A Delsarte–Yudin test of a cyclic code of length 13 and dimension 6 over GF(3) as a ground state of 1/r² on S²⁵

N = 729 classical particles lie on the unit sphere in ℝ²⁶, and r is the chord between two. The energy E sums 1/r² over all 265356 pairs, and E₀ is its minimum. The candidate is the sequences of length 13 over GF(3) that obey the linear recurrence with characteristic polynomial z⁶ + 2z⁴ + 2z³ + 2z² + 1, with each symbol replaced by a vertex of an equilateral triangle centred at 0 and the whole vector normalized.

Bounds are rounded outwards (lower ones down, upper ones up). Unlike other decimals, differences from a bound (also as percentages) use its printed value, and shares of the slack are rounded so that they add up.

Words that differ in w places have the inner product 1 − (3/26)w. The code is linear, and listing it gives each word's partners as 104 at w = 6, 78 at w = 7, 156 at w = 8, 130 at w = 9, 156 at w = 10, 78 at w = 11, 26 at w = 12.

With t = x·y = 1 − r²/2, a pair has f(t) = 1/(2 − 2t). The zonal polynomials of S²⁵ are P₁ = t, P₂ = (26t² − 1)/25, P₃ = (28t³ − 3t)/25, P₄ = (280t⁴ − 56t² + 1)/225, P₅ = (64t⁵ − 20t³ + t)/45, P₆ = (2176t⁶ − 960t⁴ + 90t² − 1)/1305, … Decimals are calculated from unrounded values, and then rounded.
t | partners n | f | P₂ | P₃ | P₄ | P₅
−5/13 | 26 | 13/36 | 37/325 | −193/10985 | −3671/714025 | 1771/371293
−7/26 | 78 | 13/33 | 23/650 | 574/54925 | −0.0070579 | 252/371293
−2/13 | 156 | 13/30 | −1/65 | 158/10985 | −107/142805 | −714/371293
−1/26 | 130 | 13/27 | −1/26 | 10/2197 | 233/57122 | −308/371293
1/13 | 156 | 13/24 | −11/325 | −479/54925 | 2153/714025 | 561/371293
5/26 | 78 | 13/21 | −1/650 | −166/10985 | −4367/1428050 | 552/371293
4/13 | 104 | 13/18 | 19/325 | −236/54925 | −5687/714025 | −812/371293
So E/N = ½ Σ n f = 3931447/20790. The candidate's structure factors S_k = 1 + Σ n P_k are S₁ = 0, S₂ = 0, S₃ = 5103/4225, S₄ = 1458/10985, S₅ = 25515/28561, S₆ = 1.1012, so it's a 2-design. Any configuration's S_k are sums of squares, and for h = Σ c_k P_k,
2E/N = 729c₀ − h(1) + Σ n (f − h) + Σ_(k≥1) c_k S_k.
A bound needs h ≤ f and c₁, c₂, … ≥ 0.

In an ideal 5-design, the 728 partners would have Σt = −1, Σt² = 703/26, Σt³ = −1, Σt⁴ = 1459/728, Σt⁵ = −1. Gauss quadrature puts them at the roots of 9856t³ + 9100t² − 406t − 325, that is at −0.9294, −0.1853, 0.1915, with weights 1.46, 368.26, 358.29. Let h touch f nearby. The divided differences of f at −9/10, −9/10, −1/5, −1/5, 1/5, 1/5 are
order 0: 5/19, 5/19, 5/12, 5/12, 5/8, 5/8
order 1: 50/361, 25/114, 25/72, 25/48, 25/32
order 2: 125/1083, 125/684, 125/288, 125/192
order 3: 625/6498, 625/2736, 625/1152
order 4: 3125/25992, 3125/10944
order 5: 15625/103968
Newton's products expand as
t + 9/10 = 9/10 + P₁
(t + 9/10)² = 1103/1300 + (9/5) P₁ + (25/26) P₂
(t + 9/10)²(t + 1/5) = 1553/6500 + (447/350) P₁ + (25/13) P₂ + (25/28) P₃
(t + 9/10)²(t + 1/5)² = 11023/113750 + (2211/3500) P₁ + (177/104) P₂ + (55/28) P₃ + (45/56) P₄
(t + 9/10)²(t + 1/5)²(t − 1/5) = 11183/2275000 + (6449/70000) P₁ + (241/520) P₂ + (577/448) P₃ + (45/28) P₄ + (45/64) P₅
So h = 0.5211112 + 0.5588966 P₁ + 0.5702221 P₂ + 0.5156039 P₃ + (15625/46208) P₄ + (78125/739328) P₅. The slack f − h = (15625/103968)(t + 9/10)²(t + 1/5)²(t − 1/5)²/(1 − t) is nonnegative on [−1, 1). Hence E₀/N ≥ (729c₀ − h(1))/2 ≈ (729 × 0.5211112 − 595/228)/2, and
188.640 ≤ E₀/N ≤ 189.103.

These bounds differ by 0.463, which is 57% of the 0.810 saved over random positions. Of the slack, 1.0% comes from t = −5/13, 0.4% from t = −7/26, 0.3% from t = −2/13, 2.2% from t = −1/26, 3.1% from t = 1/13, under 0.1% from t = 5/26, 10.6% from t = 4/13, 67.3% from S₃, 4.9% from S₄ and 10.2% from S₅.

Lower degrees give 181.7 (degree 1, contacts at −0.001), 185.2 (degree 2, contacts at −1, 0.036), 188.51 (degree 3, contacts at −0.211, 0.176) and 188.63 (degree 4, contacts at −1, −0.188, 0.19).